Chiral 4-state clock chain, with J₁, J₂ and D₂

An infinite chain has angles φ that are multiples of 90°. The energy is the sum over i of w = J₁·cos(φᵢ − φᵢ₋₁) + J₂·cos(φᵢ − φᵢ₋₂) + D₂·cos(φᵢ − φᵢ₋₂ − 90°). Bound the least energy per site, E₀, over all sequences, for (J₁, J₂, D₂) = (2, −1, 5), (−2, 1, −2) and (4, 1, −1).

Only the turns φᵢ − φᵢ₋₁ matter. Write each as a digit, in units of 90°. A sequence is a walk v → v′ on 4 states, the last symbol, and w(x) is the cost of appending x. For any function u, u(v′) − u(v) telescopes, so E₀ ≥ min [w + u(v′) − u(v)] over all steps. Any cycle's mean cost is an upper bound, and the best u reaches the minimum mean cycle.

For (2, −1, 5), no step is cheaper than appending 2 to 1, so E₀ ≥ −2 − 5 = −7. Howard's policy iteration chooses one step p from each state, at first the cheapest. It keeps the best cycle, reroutes the states that miss it, and solves u(v) = w − (cycle mean) + u(v′) along p. The next round takes the steps of least w + u(v′). The table gives each round's p, after rerouting, and its u.

v | w(0) | w(1) | w(2) | w(3) | p₁ | u₁
0 | 1 | 5 | −1 | −5 | 3 | 6
1 | 7 | 1 | −7 | −1 | 2 | 0
2 | 3 | −5 | −3 | 5 | 1 | 1
3 | −3 | −1 | 3 | 1 | 1 | 5

Round 1: repeating (21) gives E₀ ≤ −6. Take u = u₁. Then no excess Δ = w + u(v′) − u(v) + 6 is negative:

v | u | Δ(0) | Δ(1) | Δ(2) | Δ(3)
0 | 6 | 7 | 5 | 0 | 0
1 | 0 | 19 | 7 | 0 | 10
2 | 1 | 14 | 0 | 3 | 15
3 | 5 | 4 | 0 | 5 | 7

Δ vanishes along 2 → 1 → 2, which repeats (12), so E₀ = (−J₁ − 2D₂)/2 = −6. No other cycle ties. A cheapest fault, …(12) 2 (12)…, pays 3 on 2 → 2. Now vary J₂ alone. As E₀ is concave, certificates at the crossings and limits (not shown) prove the whole table.

a ground state | E₀ | range
(2) | J₂ − 2 | J₂ ≤ −4
(12) | −6 | −4 ≤ J₂ ≤ 6
(1) | −J₂ | J₂ ≥ 6

For (−2, 1, −2), no step is cheaper than appending 0 to 1, so E₀ ≥ −2 − 2 = −4.

v | w(0) | w(1) | w(2) | w(3) | p₁ | u₁
0 | −1 | −2 | 1 | 2 | 1 | 0
1 | −4 | −1 | 4 | 1 | 0 | −1
2 | −3 | 2 | 3 | −2 | 0 | 0
3 | 0 | 1 | 0 | −1 | 0 | 3

Round 1: repeating (10) gives E₀ ≤ −3. Take u = u₁. Then no excess Δ = w + u(v′) − u(v) + 3 is negative:

v | u | Δ(0) | Δ(1) | Δ(2) | Δ(3)
0 | 0 | 2 | 0 | 4 | 8
1 | −1 | 0 | 2 | 8 | 8
2 | 0 | 0 | 4 | 6 | 4
3 | 3 | 0 | 0 | 0 | 2

Δ vanishes along 1 → 0 → 1, which repeats (01), so E₀ = (J₁ + 2D₂)/2 = −3. No other cycle ties. A cheapest fault, …(01) 1 (01)…, pays 2 on 1 → 1. Now vary J₂ alone.

a ground state | E₀ | range
(0) | J₂ − 2 | J₂ ≤ −1
(01) | −3 | −1 ≤ J₂ ≤ 3
(1) | −J₂ | J₂ ≥ 3

For (4, 1, −1), no step is cheaper than appending 2 to 0, so E₀ ≥ −4 − 1 = −5.

v | w(0) | w(1) | w(2) | w(3) | p₁ | u₁
0 | 5 | −1 | −5 | 1 | 2 | −2
1 | 3 | −1 | −3 | 1 | 2 | 0
2 | 3 | 1 | −3 | −1 | 2 | 0
3 | 5 | 1 | −5 | −1 | 2 | −2

Round 1: repeating (2) gives E₀ ≤ −3. Take u = u₁. Then no excess Δ = w + u(v′) − u(v) + 3 is negative:

v | u | Δ(0) | Δ(1) | Δ(2) | Δ(3)
0 | −2 | 8 | 4 | 0 | 4
1 | 0 | 4 | 2 | 0 | 2
2 | 0 | 4 | 4 | 0 | 0
3 | −2 | 8 | 6 | 0 | 2

Δ vanishes along 2 → 2, which repeats (2), so E₀ = J₂ − J₁ = −3. Other cycles, such as (23), have no excess either. In all, 3 steps on 2 states lie on such cycles. The largest eigenvalue of their adjacency matrix is the root 1.6180 of x² − x − 1, whose logarithm, 0.481, is the residual entropy per site. Now vary J₂ alone.

a ground state | E₀ | range
(2) | J₂ − 4 | J₂ ≤ 1
(23) | −3 | 1 ≤ J₂ ≤ 3
(1) | −J₂ | J₂ ≥ 3